Entropy of a lattice gas with plaquette interactions

Each site of the infinite square lattice is empty (0) or occupied (1). Every 2×2 block has Boltzmann weight 1 with no particle, just an adjacent pair, just a diagonal pair or three particles; and is otherwise forbidden. Bound κ = lim Z^(1/N), where Z sums these weights on a rectangle of N sites with free boundaries. The entropy per site is ln κ.

Bounds are rounded outwards (lower ones down, upper ones up), and the gaps between them come from the printed numbers.

Let λₙ and μₙ be the growth factors of Z per row on an open strip and on a cylinder, with rows of n sites. Building Z column by column instead uses a matrix S that is symmetric, because the weights are mirror symmetric. Rayleigh's principle for S, with half of a strip as trial vector, gives κ^(n−m) ≥ λₙ/λₘ for odd m < n, and tr Sⁿ gives κⁿ ≤ μₙ for even n (Calkin–Wilf).

Each growth factor is the top eigenvalue of a transfer matrix T. Rows equivalent under spatial symmetry form one class, as do those joined by a slash, which continue alike. Entry (i, j) sums the weights of all rows of class j that can follow one of class i. Rows that are forbidden, or that nothing can follow, are left out.

Strip of 1, on 0, 1: T = [1 1; 1 1], so λ₁ = 2.
Strip of 2, on 00, 01, 11: T = [1 0 1; 0 2 1; 1 2 0] has the characteristic factor x³ − 3x² − x + 4, so λ₂ ≈ 2.8608. Closing it changes nothing, so μ₂ = λ₂.
Strip of 3, on 000, 001, 010/101, 011, 111: T = [1 0 0 0 1; 0 1 0 1 1; 0 0 2 2 1; 0 1 2 1 0; 1 2 2 0 0] has the characteristic factor x⁴ − 5x³ − x² + 22x − 18, so λ₃ ≈ 4.2527.
Cylinder of 3, on 000, 001, 011, 111: T = [1 0 0 1; 0 1 1 1; 0 1 2 0; 1 3 0 0] has the characteristic factor x⁴ − 4x³ + 11x − 7, so μ₃ ≈ 3.0800.
Strip of 4, on 0000, 0001, 0010, 0011, 0101, 0110, 0111, 1001, 1011, 1111: T = [1 0 0 0 0 0 0 0 0 1; 0 1 0 0 0 0 1 0 0 1; 0 0 1 1 0 0 1 0 1 1; 0 0 1 1 0 0 1 0 1 0; 0 0 0 0 2 1 2 0 2 1; 0 0 0 0 2 0 0 1 2 0; 0 1 1 1 2 0 0 1 1 0; 0 0 0 0 0 1 2 1 0 1; 0 0 1 1 2 1 1 0 1 0; 1 2 2 0 2 0 0 1 0 0] maps (4, 8, 15, 12, 32, 21, 22, 16, 25, 21) to (25, 51, 95, 74, 200, 130, 140, 102, 159, 130), so 74/12 ≤ λ₄ ≤ 102/16. Numerically, λ₄ ≈ 6.2915.
Cylinder of 4, on 0000, 0001, 0011, 0101, 0111, 1111: T = [1 0 0 0 0 1; 0 1 0 0 1 1; 0 0 1 0 2 0; 0 0 0 2 4 1; 0 1 2 2 1 0; 1 4 0 2 0 0] maps (1, 2, 2, 6, 4, 4) to (5, 10, 10, 32, 22, 21), so 5 ≤ μ₄ ≤ 22/4. Numerically, μ₄ ≈ 5.3303.
Cylinder of 6, on 000000, 000001, 000011, 000101, 000111, 001001, 001011, 001111, 010101, 010111, 011011, 011111, 111111: T = [1 0 0 0 0 0 0 0 0 0 0 0 1; 0 1 0 0 0 0 0 0 0 0 0 1 1; 0 0 0 0 0 0 0 1 0 0 0 2 0; 0 0 0 1 1 0 0 0 0 1 0 3 1; 0 0 0 1 1 0 0 2 0 1 0 1 0; 0 0 0 0 0 1 0 2 0 0 1 2 1; 0 0 0 0 0 0 2 1 0 2 1 2 0; 0 0 1 0 2 1 2 1 0 2 0 0 0; 0 0 0 0 0 0 0 0 2 6 3 6 1; 0 0 0 1 1 0 4 2 2 3 1 1 0; 0 0 0 0 0 1 4 0 2 2 2 0 0; 0 1 2 3 1 1 4 0 2 1 0 0 0; 1 6 0 6 0 3 0 0 2 0 0 0 0] maps (8, 17, 21, 51, 36, 46, 63, 50, 181, 121, 98, 92, 82) to (90, 191, 234, 566, 400, 510, 700, 557, 2016, 1354, 1098, 1029, 916), so 510/46 ≤ μ₆ ≤ 90/8. Numerically, μ₆ ≈ 11.158.

Each eigenvalue lies between a Rayleigh quotient and the largest ratio (Tv)ᵢ/vᵢ of a positive vector (Collatz–Wielandt), and what follows uses those enclosures unrounded, or the exact values. The table skips some odd n, takes the best m, and gives the least gap so far in ln κ over the entropy, Δ ≈ 0.398 per site.
n | m | κ ≥ | κ ≤ | gap/Δ | time
2 | 1 | 1.4304 | 1.6914 | 42% | <0.01 s
3 | 1 | 1.4582 | – | 37% | <0.01 s
4 | 3 | 1.4794 | 1.5195 | 6.7% | <0.01 s
5 | 3 | 1.4847 | – | 5.8% | <0.01 s
6 | 5 | 1.4857 | 1.4949 | 1.6% | <0.01 s
8 | 5 | 1.4875 | 1.4900 | 0.42% | <0.01 s
10 | 7 | 1.48809 | 1.48879 | 0.12% | <0.01 s
12 | 9 | 1.48825 | 1.48848 | 0.039% | 0.03 s
14 | 11 | 1.488313 | 1.488385 | 0.012% | 0.1 s
15 | 13 | 1.488335 | – | 0.0084% | 0.1 s
16 | 13 | 1.488333 | 1.488358 | 0.0039% | 0.6 s

Parity matters here: λ₅/λ₄ = 1.4901 exceeds κ and μ₃^(1/3) = 1.455 is below κ. The trial vector may also weight the states 0, 1 along each side of the strip: (3, 4) lifts √(λ₃/λ₁) from 1.4582 to 1.4706, and (5, 6) lifts √(λ₅/λ₃) from 1.4847 to 1.4863.

Altogether 1.488335 ≤ κ ≤ 1.488358, so 0.397658 ≤ ln κ ≤ 0.397674. With activities exp(∓0.01) for state 1, μ₁₆ gives κ ≤ 1.479304 and κ ≤ 1.497472. By convexity, with κ ≥ 1.488335, its share ρ of the sites obeys 0.6086 ≤ ρ ≤ 0.6121.